Blume–Emery–Griffiths model on the breathing pyrochlore lattice, with J₁, J₂, K₁, h and D

The infinite breathing pyrochlore lattice has sites (0,0,0), (2,2,0), (2,0,2), (0,2,2), repeated with periods (5,5,0), (5,0,5) and (0,5,5), with metric R² = x² + y² + z². Each site has a spin S = 0 or ±1, and H = Σ J SᵢSⱼ + Σ K Sᵢ²Sⱼ² + Σ D Sᵢ² − Σ h Sᵢ, counting each pair once, with couplings labelled by symmetry class.

class | R² | example | pairs per site
1 | 8 | (0,0,0) to (2,2,0) | 3/2
2 | 18 | (−3,−3,0) to (0,0,0) | 3/2

Bound the ground-state energy per site, E₀, for (J₁, J₂, K₁, h, D) = (−4, 2, 4, 4, 1), (−8, 3, −2, 1, 1), (5, −2, 5, 13, 7) and (10, −7, 9, 2, 1).

With spatial averages M = ⟨S⟩, Q = ⟨S²⟩, C = ⟨SᵢSⱼ⟩ and X = ⟨Sᵢ²Sⱼ²⟩, the energy per site is E = (3/2)J₁C₁ + (3/2)J₂C₂ + (3/2)K₁X₁ − hM + DQ. An inequality that holds in every state of a small cluster can be averaged over all the cluster's symmetry images. That makes it a linear constraint on these moments in any configuration, periodic or not. Below, a, b, c, … are the values on a cluster's sites, in order, and brackets give the classes of their pairs. Each step adds a constraint that the last optimum violates, and minimizes E again. The steps were picked from a wider search, with the final certificate known.

For (−4, 2, 4, 4, 1), E = −4M + Q − 6C₁ + 3C₂ + 6X₁. Term by term, E ≥ −13 at the moments (M, Q, C₁, C₂, X₁) = (1, 0, 1, −1, 0).
On the site a (0,0,0), the integer N = a has ⟨N⟩ = M and ⟨N²⟩ = Q, so N(N−1) ≥ 0 gives L₁ = −M + Q ≥ 0. It was −1 at the last optimum; now linear programming gives E ≥ −12 at (1, 1, 1, −1, 0).
On (−3,−3,0), (0,0,0) [in class 2], (a+b)(a+b−1) ≥ 0 gives L₂ = −M + Q + C₂ ≥ 0. It was −1; now E ≥ −9 at (1, 1, 1, 0, 0).
On the sites of L₂, (a+b−1)(a+b−2) ≥ 0 gives L₃ = 1 − 3M + Q + C₂ ≥ 0. It was −1; now E ≥ −17/2 at (1/2, 1, 1, −1/2, 0).
On (0,0,0), (2,2,0) [in class 1], −ab + a²b² ≥ 0 in all 3² states, so L₄ = −C₁ + X₁ ≥ 0. It was −1; now E ≥ −5/2 at (1/2, 1, 1, −1/2, 1).
On the sites of L₂, −a − b + ab ≥ −1 in all 3² states, so L₅ = 1 − 2M + C₂ ≥ 0. It was −1/2; now E ≥ −2 at (0, 1, 1, −1, 1).
On the regular tetrahedron a (0,−3,−3), b (−3,0,−3), c (−3,−3,0), d (0,0,0) [all pairs in class 2], N = a+b+c+d has ⟨N⟩ = 4M and ⟨N²⟩ = 4Q + 12C₂, so (N−1)(N−2) ≥ 0 gives L₆ = 1 − 6M + 2Q + 6C₂ ≥ 0. It was −3; now E ≥ −9/8 at (5/8, 5/8, 1, 1/4, 1).
On the sites of L₆, N = a+b+c+d has ⟨N⟩ = 4M and ⟨N²⟩ = 4Q + 12C₂, so (N−2)(N−3) ≥ 0 gives L₇ = 3 − 10M + 2Q + 6C₂ ≥ 0. It was −1/2; now E ≥ −1 at (1/2, 1/2, 1, 1/6, 1).
The certificate is E + 1 = 6L₄ + (1/4)L₆ + (1/4)L₇, in which no term is negative. From above, a search of periodic cells suggests S = +1 where z ≡ 2 mod 5; otherwise S = 0 (4-site cell). Per cell SᵢSⱼ sums to 1 over 6 and 1 over 6 pairs, and the moments are (1/2, 1/2, 1/6, 1/6, 1/6), so E₀ = −1.
Relative to the ordering energy (a uniformly random configuration’s energy minus this one’s), 10/3 + 1 = 13/3, the gap went 277%, 254%, 185%, 173%, 35%, 23%, 2.9%, 0, and dropping one constraint reopens it to 138% (L₄), 14% (L₆) or 2.9% (L₇).

For (−8, 3, −2, 1, 1), E = −M + Q − 12C₁ + (9/2)C₂ − 3X₁. With L₁ to L₇, E ≥ −37/2 at (−3/4, 1/4, 1, −1, 1).
On (−3,0,−3), (−3,−3,0), (0,0,0) [all pairs in class 2], (a+b+c)(a+b+c+1) ≥ 0 gives L₈ = M + Q + 2C₂ ≥ 0. It was −5/2; now E ≥ −65/4 at (0, 1, 1, −1/2, 1).
On the sites of L₈, ab + ac + bc ≥ −1 in all 3³ states, so L₉ = 1 + 3C₂ ≥ 0. It was −1/2; now E ≥ −191/12 at (1/24, 5/8, 1, −1/3, 1).
On the sites of L₈, (a+b+c)(a+b+c−1) ≥ 0 gives L₁₀ = −M + Q + 2C₂ ≥ 0. It was −1/12; now E ≥ −95/6 at (1/12, 3/4, 1, −1/3, 1).
On the sites of L₆, N = a+b+c+d has ⟨N⟩ = 4M and ⟨N²⟩ = 4Q + 12C₂, so N(N−1) ≥ 0 gives L₁₁ = −M + Q + 3C₂ ≥ 0. It was −1/3; now E ≥ −31/2 at (0, 1, 1, −1/3, 1).
The certificate is E + 31/2 = (1/2)L₉ + L₁₁ + 12(1 − C₁) + 3(1 − X₁). Take S = −1 where y ≡ 0 mod 2; otherwise S = +1 (8-site cell). Per cell SᵢSⱼ sums to 12 over 12 and −4 over 12 pairs, which matches the optimum, so E₀ = −31/2.
Relative to the ordering energy, −2/3 + 31/2 = 89/6, the gap went 20%, 5.1%, 2.8%, 2.2%, 0, and dropping one constraint reopens it to 0.67% (L₉) or 2.2% (L₁₁). For general couplings the multipliers are (J₂ − 2h)/2 on L₉, h on L₁₁, h − D on (1 − Q), −3J₁/2 on (1 − C₁) and −3K₁/2 on (1 − X₁). Varying h alone, the proof holds for 1 ≤ h ≤ 3/2.

For (5, −2, 5, 13, 7), E = −13M + 7Q + (15/2)C₁ − 3C₂ + (15/2)X₁. With L₁ to L₁₁, E ≥ −33/2 at (1, 1, −1, 1, 0).
On the sites of L₄, (a+b)(a+b−1) ≥ 0 gives L₁₂ = −M + Q + C₁ ≥ 0. It was −1; now E ≥ −9 at (1, 1, 0, 1, 0).
On the sites of L₄, (a+b−1)(a+b−2) ≥ 0 gives L₁₃ = 1 − 3M + Q + C₁ ≥ 0. It was −1; now E ≥ −25/4 at (1/2, 1, −1/2, 1, 0).
On the sites of L₄, −a² − b² + a²b² ≥ −1 in all 3² states, so L₁₄ = 1 − 2Q + X₁ ≥ 0. It was −1; now E ≥ −6 at (1/2, 1/2, 0, 1, 0).
On the sites of L₂, (b−a)(b−a−1) ≥ 0 gives L₁₅ = Q − C₂ ≥ 0. It was −1/2; now E ≥ −9/2 at (1/2, 1/2, 0, 1/2, 0).
On (0,0,0), (2,2,0), (2,0,2) [all pairs in class 1], (a+b+c−1)(a+b+c−2) ≥ 0 gives L₁₆ = 2 − 9M + 3Q + 6C₁ ≥ 0. It was −1; now E ≥ −55/18 at (7/18, 1/2, 0, 1/2, 0).
On the regular tetrahedron a (0,0,0), b (2,2,0), c (2,0,2), d (0,2,2), add these lines, whose means follow the arrows:
  −(a + b + c + d) → −4M
  −(a² + b² + c² + d²) → −4Q
  ab + ac + ad + bc + bd + cd → 6C₁
  a²b² + a²c² + a²d² + b²c² + b²d² + c²d² → 6X₁
Over 3⁴ states the least sum is −2, so L₁₇ = 1 − 2M − 2Q + 3C₁ + 3X₁ ≥ 0. It was −7/9; now E ≥ −9/4 at (1/4, 1/4, 0, 1/4, 0).
The certificate is E + 9/4 = (31/4)L₁ + (3/4)L₁₂ + 3L₁₅ + (9/4)L₁₇ + (3/4)X₁. Take S = +1 at (0,−3,−3), (−3,0,−3), (−3,−3,0), (0,0,0); otherwise S = 0, with periods (10,0,0), (0,10,0), (0,0,10) (16-site cell). Per cell SᵢSⱼ sums to 0 over 24 and 6 over 24 pairs, which matches the optimum, so E₀ = −9/4.
Relative to the ordering energy, 8 + 9/4 = 41/4, the gap went 139%, 66%, 39%, 37%, 22%, 7.9%, 0, and dropping one constraint reopens it to 3.8% (L₁), 2.4% (L₁₂), 22% (L₁₅) or 7.9% (L₁₇). The simpler choice of S = +1 where y ≡ 0, 7 mod 10; otherwise S = 0 (8-site cell) has moments (1/2, 1/2, 1/6, 1/2, 1/6), so the certificate's nonzero terms are L₁₂ = 1/6 and X₁ = 1/6, and it lies (3/4)·(1/6) + (3/4)·(1/6) = 1/4 above the lower bound.

For (10, −7, 9, 2, 1), E = −2M + Q + 15C₁ − (21/2)C₂ + (27/2)X₁. With L₁ to L₁₇, E ≥ −107/8 at (−1, 3/4, −1, 3/4, 1/2).
On the sites of L₄, ab + a²b² ≥ 0 in all 3² states, so L₁₈ = C₁ + X₁ ≥ 0. It was −1/2; now E ≥ −10 at (−1/2, 1, −1, 1, 1).
On the regular tetrahedron a (0,0,0), b (2,2,0), c (2,0,2), d (0,2,2) [all pairs in class 1], N = a+b+c+d has ⟨N⟩ = 4M and ⟨N²⟩ = 4Q + 12C₁, so N(N−1) ≥ 0 gives L₁₉ = −M + Q + 3C₁ ≥ 0. It was −3/2; now E ≥ −13/2 at (−1, 4/5, −3/5, 4/5, 3/5).
On the sites of L₁₉, N = a+b+c+d has ⟨N⟩ = 4M and ⟨N²⟩ = 4Q + 12C₁, so N(N+1) ≥ 0 gives L₂₀ = M + Q + 3C₁ ≥ 0. It was −2; now E ≥ −45/8 at (−1/12, 7/12, −1/6, 7/12, 1/6).
On the sites of L₁₇, add:
  −2(a² + b² + c² + d²) → −8Q
  a²b² + a²c² + a²d² + b²c² + b²d² + c²d² → 6X₁
Over 3⁴ states the least sum is −3, so L₂₁ = 3 − 8Q + 6X₁ ≥ 0. It was −2/3; now E ≥ −5 at (0, 1/2, −1/6, 1/2, 1/6).
The certificate is E + 5 = (21/2)L₁₅ + (7/2)L₁₈ + (35/12)L₁₉ + (11/12)L₂₀ + (5/3)L₂₁. Take S = −1 at (0,−3,−3), (−3,0,−3), (−3,−3,0), (0,0,0); S = +1 at (0,2,2), (−3,5,2), (−3,2,5), (0,5,5); otherwise S = 0, with periods (10,0,0), (0,10,0), (0,0,10) (16-site cell). Per cell SᵢSⱼ sums to −4 over 24 and 12 over 24 pairs, which matches the optimum, so E₀ = −5.
Relative to the ordering energy, 20/3 + 5 = 35/3, the gap went 72%, 43%, 13%, 5.4%, 0, and dropping one constraint reopens it to 49% (L₁₅), 1.3% (L₁₈), 13% (L₂₀) or 5.4% (L₂₁). Dropping just L₁₉ costs nothing. As X₁ = 1/6 + (4/3)L₁₈ − (2/9)L₁₉ − (2/9)L₂₀ − (1/18)L₂₁, any configuration within ε of E₀ has 1/6 − (8/33)ε ≤ X₁ ≤ 1/6 + (8/21)ε.

The searches whose results were kept took 0.4 s.